The lowest band of a two-dimensional electron in a reversing magnetic field

H = −∂²/∂x² + (−i∂/∂y − A(x))² acts in the continuum plane. The field B = A′ is −2 for x < 0, 0.5 for 0 < x < 2 and 1 for x > 2, and A(0) = 0. Enclose E, the bottom of the spectrum.

Bounds are rounded outwards (lower ones down, upper ones up), and the least values of G and the parabolas' minima are rounded down. Gaps come from the printed numbers.

Here A = −2x, ½x and x − 1 in turn. For ψ = e^(iky)f(x), the potential for f is (A − k)², with lowest level E(k). The commutator of the two velocities gives H ≥ −B ≥ −1. Dropping the field altogether gives 0.

From above, take f = 21 + 8x − 4x² on −1.5 < x < 3.5, and 0 elsewhere.
x | ∫f² | ∫f′² | ∫Af² | ∫A²f²
−1.5 to 0 | 1359/5 | 312 | 4563/20 | 10287/35
0 to 2 | 16846/15 | 128/3 | 8423/15 | 38438/105
2 to 3.5 | 1359/5 | 312 | 3087/8 | 4014/7
The best k is ⟨A⟩ ≈ 0.70534, with energy 0.4000 + 0.7401 − 0.4975, so E ≤ 0.643.

At k = 0.7, for any continuous F, expanding ∫(f′ + Ff)² ≥ 0 bounds E(k) by the least of G = F′ − F² + (A − 0.7)².
x | F | G | least
below −0.5 | −0.18 + 1.4x | 1.8576 + 3.304x + 2.04x² | 0.519
−0.5 to −0.25 | −0.3 + 1.16x | 1.56 + 3.496x + 2.6544x² | 0.475
−0.25 to 0 | −0.39 + 0.8x | 1.1379 + 3.424x + 3.36x² | 0.491
0 to 0.25 | −0.39 + 0.28x | 0.6179 − 0.4816x + 0.1716x² | 0.508
0.25 to 0.5 | −0.41 + 0.36x | 0.6819 − 0.4048x + 0.1204x² | 0.509
0.5 to 0.75 | −0.43 + 0.4x | 0.7051 − 0.356x + 0.09x² | 0.488
0.75 to 1 | −0.46 + 0.44x | 0.7184 − 0.2952x + 0.0564x² | 0.479
1 to 1.25 | −0.5 + 0.48x | 0.72 − 0.22x + 0.0196x² | 0.475
1.25 to 1.5 | −0.6 + 0.56x | 0.69 − 0.028x − 0.0636x² | 0.504
1.5 to 1.75 | −0.66 + 0.6x | 0.6544 + 0.092x − 0.11x² | 0.478
1.75 to 2 | −0.87 + 0.72x | 0.4531 + 0.5528x − 0.2684x² | 0.485
2 to 2.25 | −0.95 + 0.76x | 2.7475 − 1.956x + 0.4224x² | 0.484
2.25 to 2.5 | −0.95 + 0.76x | 2.7475 − 1.956x + 0.4224x² | 0.483
above 2.5 | −1.3 + 0.9x | 2.1 − 1.06x + 0.19x² | 0.621
So E(0.7) ≥ 0.475, against an uncertified estimate of 0.554.

Outside −4 ≤ k ≤ 5, |A − k| ≥ 4 for 0 ≤ x ≤ 2. Any zero of A − k then has 2.5 magnetic lengths of uniform field on each side. Cut out with Neumann ends, that oscillator starts above 0.98|B|, and the potential is higher everywhere else, so E(k) ≥ 0.98. In between, E(k) − k² is a minimum of functions linear in k, so it's concave and lies above its chords. Fine step potentials bound E(k) at each node:
k | E(k) ≥ | parabola below E back to the last node (rounded) | its minimum
−4 | 19.831 | – | –
0 | 0.883 | k² − 0.7370k + 0.8830 | 0.883 at 0
0.6 | 0.556 | k² − 1.1450k + 0.8830 | 0.555 at 0.57
0.7 | 0.553 | k² − 1.3300k + 0.9940 | 0.551 at 0.67
1 | 0.611 | k² − 1.5067k + 1.1177 | 0.550 at 0.75
1.3 | 0.732 | k² − 1.8967k + 1.5077 | 0.611 at 1
2 | 0.948 | k² − 2.9914k + 2.9309 | 0.693 at 1.50
2.7 | 0.995 | k² − 4.6329k + 6.2137 | 0.847 at 2.32
3.5 | 0.999 | k² − 6.1950k + 10.4315 | 0.836 at 3.10
4.2 | 0.999 | k² − 7.7000k + 15.6990 | 0.876 at 3.85
5 | 0.999 | k² − 9.2000k + 21.9990 | 0.839 at 4.60
The weakest stretch, 0.7 to 1, gives E ≥ 0.550.

Finite elements at k = 0.675 give E ≤ 0.553255. Adding nodes where the bound is weakest, with each E(k) bounded to five places:
nodes | weakest k | lower | gap/max abs(B) | seconds
2 | 1.55 | −11 | 5.8 | 0.9
4 | 0.57 | −1.1 | 0.83 | 2
7 | 4.25 | 0.43 | 0.062 | 2
11 | 0.75 | 0.5507 | 0.0013 | 4
15 | 0.67 | 0.553199 | 2.8e-5 | 5
With 15 nodes, the parabolas stay above the unrounded upper bound outside [0.66, 0.7], so any minimizing k lies there.

At k = 0.675, ⟨x⟩ ≈ 1.01, ⟨(A − k)²⟩ ≈ 0.226 and E″ ≈ 1.3, and the regions hold 0.1389, 0.7243 and 0.1368 of the state (uncertified). The band dips at least 0.446 below the bulk Landau level 1.